Temple's inequality by Wick ordering in two dimensions

(a) A particle in two dimensions has H = −∇² + V with V = x⁴/2 + x² − xy/10 + y² (ħ²/2m = 1). E₀ is its lowest energy. Enclose E₀ from the mean and variance of H in a Gaussian.
(b) As in (a), with V = x⁴/2 + x² − xy/10 + 4y².

Bounds are rounded outwards (lower ones down, upper ones up), and energy variances are rounded up. Gaps and percentages come from the rounded numbers as printed.

(a) The ground state is unchanged by every reversal of coordinates that keeps V; let E₁ be the next such level. With V₀ = 36x²/25 + 81y²/100,
  V − V₀ = (1/2)(x² − 16/25)² + (1/5)(x − y/4)² + 71y²/400 − 128/625
V₀'s first such excited state is the one that grows as y² times its Gaussian, at 6/5 + 9/10 + 9/5 + 9/5 = 57/10, so E₁ ≥ 57/10 − 128/625 > 27/5 = ρ. If E₁ ≥ ρ, then (H − E₀)(H − ρ) ≥ 0, so a state of mean energy η < ρ and variance σ² gives Temple's bounds η − σ²/(ρ − η) ≤ E₀ ≤ η.

If a Gaussian φ² gives x the variance α, the Wick powers :x²: = x² − α, :x³: = x³ − 3αx and :x⁴: = x⁴ − 6αx² + 3α² are orthogonal, with ⟨(:xⁿ:)²⟩ = n!αⁿ. Mixed powers are their products. In them, the constant term of Hφ/φ is η and the rest gives σ².

Take φ = e^(−3x²/4 − y²/2), with variances (1/3, 1/2). Then
  Hφ/φ = x⁴/2 − 5x²/4 − xy/10 + 5/2
    = (1/2):x⁴: − (1/4):x²: − (1/10):xy: + 9/4
  σ² = (1/2)²(8/27) + (1/4)²(2/9) + (1/10)²(1/6) ≤ 0.0897
with 83% of that from :x⁴:. So η = 9/4 and E₀ ≥ 9/4 − 0.0897/(27/5 − 9/4) = 11663/5250 > 2.2215.

So 2.2215 ≤ E₀ ≤ 2.2500, a gap of 1.3% of the zero-point energy. Numerically (uncertified) E₀ ≈ 2.24149. On the same scale the lower bound misses it by 0.89%, and the upper by 0.38%.

(b) With V₀ = 9x²/4 + 9y²/4,
  V − V₀ = (1/2)(x² − 3/2)² + (1/4)(x − y/5)² + 87y²/50 − 9/8
V₀'s first such excited state is the one that grows as x² times its Gaussian, at 3/2 + 3/2 + 3 + 3 = 9, so E₁ ≥ 9 − 9/8 = 63/8 = ρ.

Take φ = e^(−3x²/4 − y²), with variances (1/3, 1/4). Then
  Hφ/φ = x⁴/2 − 5x²/4 − xy/10 + 7/2
    = (1/2):x⁴: − (1/4):x²: − (1/10):xy: + 13/4
  σ² = (1/2)²(8/27) + (1/4)²(2/9) + (1/10)²(1/12) ≤ 0.0888
with 83% of that from :x⁴:. So η = 13/4 and E₀ ≥ 13/4 − 0.0888/(63/8 − 13/4) = 8077/2500 = 3.2308.

So 3.2308 ≤ E₀ ≤ 3.2500, a gap of 0.59% of the zero-point energy. Numerically (uncertified) E₀ ≈ 3.24172. On the same scale the lower bound misses it by 0.34%, and the upper by 0.26%.